A one-dimensional cluster A₃BC with contact forces

The real line holds three bosons A of mass 2, one particle B of mass 1 and one particle C of mass 2. H = Σpᵢ²/2mᵢ + Σgᵢⱼδ(xᵢ − xⱼ) over ten pairs (ħ = 1), where g(AA) = −1, g(AB) = 1, g(AC) = −1 and g(BC) = −4. Is A₃BC stable, and where is the bottom E of its spectrum?

Decimal bounds, including those on the margin of stability, are rounded outwards (lower ones down, upper ones up). Percentages come from the printed bounds.

A pair of reduced mass μ has the cusp exp(−κ|x|), with κ = −μg: κ(AA) = 1 × 1 = 1, κ(AB) = −1 × 2/3 = −2/3, κ(AC) = 1 × 1 = 1 and κ(BC) = 4 × 2/3 = 8/3. So A₂ is bound at −½ × 1 × 1 = −1/2, AC is bound at −½ × 1 × 1 = −1/2 and BC is bound at −½ × 8/3 × 4 = −16/3.

Hall–Post: the internal kinetic energy is the sum of the pairs' relative ones with weights (mᵢ + mⱼ)/9, and each weight divides that pair's energy. Dropping the AB repulsion leaves E ≥ −3 × (1/2)/(4/9) − 3 × (1/2)/(4/9) − (16/3)/(1/3) = −91/4 = −22.7500.

Barta: E is at least the least Hψ/ψ of any positive ψ. The product ψ of the ten cusps cancels every δ, and decays in each gap at the rate a = Σκ of the pairs spanning it. With vᵢ = −∂ᵢ ln ψ/mᵢ, the ten orderings up to reflection have
ordering | a | v | Hψ/ψ = −Σ½mv² | probability
AAABC | 7/3, 8/3, 1, 17/3 | −7/6, −1/6, 5/6, −14/3, 17/6 | −21 | 0.0705
AAACB | 7/3, 8/3, 1, 2/3 | −7/6, −1/6, 5/6, 1/6, 2/3 | −7/3 | 0.5996
AABAC | 7/3, 8/3, 6, 17/3 | −7/6, −1/6, −10/3, 1/6, 17/6 | −15 | 0.0118
AABCA | 7/3, 8/3, 6, 7/3 | −7/6, −1/6, −10/3, 11/6, 7/6 | −35/3 | 0.0286
AACAB | 7/3, 8/3, 13/3, 2/3 | −7/6, −1/6, −5/6, 11/6, 2/3 | −17/3 | 0.1384
AACBA | 7/3, 8/3, 13/3, 7/3 | −7/6, −1/6, −5/6, 2, 7/6 | −49/9 | 0.0395
ABAAC | 7/3, 13/3, 6, 17/3 | −7/6, −2, −5/6, 1/6, 17/6 | −109/9 | 0.0072
ABACA | 7/3, 13/3, 6, 7/3 | −7/6, −2, −5/6, 11/6, 7/6 | −79/9 | 0.0176
ACAAB | 7/3, 6, 13/3, 2/3 | −7/6, −11/6, 5/6, 11/6, 2/3 | −9 | 0.0615
BAAAC | 2/3, 13/3, 6, 17/3 | −2/3, −11/6, −5/6, 1/6, 17/6 | −37/3 | 0.0253
The least value, in AAABC, proves E ≥ −21. The probabilities go as 1/Πa, and averaging with their unrounded values gives E ≤ −6382/1161 ≤ −5.4969.

The v need not be a gradient. Squaring ∂ᵢ + mᵢvᵢ proves E ≥ −max Σ½mv² whenever the separation speeds of two neighbours, before and after their exchange, add up to at least −2g: 2 for AA, −2 for AB, 2 for AC and 8 for BC. The optimum rounds to this, with v reversed and negated in mirror images.
ordering | v | Σ½mv²
AAABC | −1.05, −0.05, 0.95, −2.79, 1.56 | 8.33315
AAACB | −1.46, −0.46, 0.54, −0.31, 3.34 | 8.3087
AABAC | −0.91, 0.09, −2.12, −0.38, 2.26 | 8.3354
AABCA | −0.99, 0.01, −2.89, 1.54, 0.9 | 8.33785
AACAB | −1.51, −0.51, −0.71, 2.14, 1.19 | 8.33195
AACBA | −1.33, −0.33, −1.06, 2.51, 1.46 | 8.28305
ABAAC | −0.65, −1.28, −1.07, −0.07, 2.44 | 8.3451
ABACA | −1.02, −1.9, −1, 1.73, 1.22 | 8.3267
ACAAB | −1.52, −1.41, 0.79, 1.79, 0.67 | 8.35115
BAAAC | −0.31, −1.68, −0.68, 0.32, 2.21 | 8.31935
In AAABC, for instance, AA has 2 × 1 = 2, AB has −3.74 + 1.74 = −2 with AABAC and BC has 4.35 + 3.65 = 8 with AAACB. Hence E ≥ −8.35115.

For an upper bound, let the rate in a gap depend freely on the two groups that it separates: a = 2.4 for A–A₂BC, 2.3 for B–A₃C, 4.2 for C–A₃B, 2.9 for A₂–ABC, 4.9 for AB–A₂C, 5.6 for AC–A₂B and 1.4 for BC–A₃.
ordering | probability | v | Σ½mv² | contacts Σga
AAABC | 0.1863 | −1.2, −0.25, 0.75, −2.8, 2.1 | 10.40 | −2.4 − 2.9 + 1.4 − 16.8 = −20.7
AAACB | 0.3403 | −1.2, −0.25, 0.75, −0.45, 2.3 | 4.913 | −2.4 − 2.9 − 1.4 − 9.2 = −15.9
AABAC | 0.0466 | −1.2, −0.25, −2.7, 0.7, 2.1 | 10.05 | −2.4 + 2.9 + 5.6 − 4.2 = 1.9
AABCA | 0.0815 | −1.2, −0.25, −2.7, 1.6, 1.2 | 9.148 | −2.4 + 2.9 − 22.4 − 2.4 = −24.3
AACAB | 0.0972 | −1.2, −0.25, −1, 1.3, 2.3 | 6.838 | −2.4 − 2.9 − 4.9 + 2.3 = −7.9
AACBA | 0.0932 | −1.2, −0.25, −1, 2.5, 1.2 | 7.068 | −2.4 − 2.9 − 19.6 + 2.4 = −22.5
ABAAC | 0.0276 | −1.2, −2.5, −0.35, 0.7, 2.1 | 9.588 | 2.4 + 4.9 − 5.6 − 4.2 = −2.5
ABACA | 0.0482 | −1.2, −2.5, −0.35, 1.6, 1.2 | 8.688 | 2.4 + 4.9 − 5.6 − 2.4 = −0.7
ACAAB | 0.0503 | −1.2, −1.6, 0.35, 1.3, 2.3 | 8.458 | −2.4 − 5.6 − 4.9 + 2.3 = −10.6
BAAAC | 0.0288 | −2.3, −1.3, −0.35, 0.7, 2.1 | 9.358 | 2.3 − 4.9 − 5.6 − 4.2 = −12.4
The unrounded entries give E ≤ −7.4930, and sums of 3, 8 and 24 such functions, with identical particles told apart and then symmetrized, give −7.6193, −7.7358 and −7.7561 (2.7 s).

Against E ≤ −7.7561, relative gaps are 193% for Hall–Post, 171% for Barta and 7.3% for the unrounded v, whose bound is −8.3251 (20 ms). Dropping the AB repulsion lowers that to −10.676. Uncertified, the optimum's multipliers (and the trial state) give probability 0.259 (0.308) to AAACB, 0.279 (0.207) to AAABC and 0.130 (0.103) to AACAB, the trial state's three likeliest orderings, while ⟨δ⟩ is 1.55 (1.46) for AA, 0.32 (0.59) for AB, 1.24 (1.07) for AC and 2.31 (2.43) for BC.

The same bound on the fragments gives thresholds of −22/3 for BC + A₃, at least −6.2184 for A + A₂BC, at least −5.9211 for A₂ + ABC, −5 for B + A₃C, at least −2.0001 for C + A₃B, −2 for AB + A₂C and at least −1.0001 for AC + A₂B. So A₃BC is stable, by at least 0.4227 and at most 0.9918, against BC + A₃.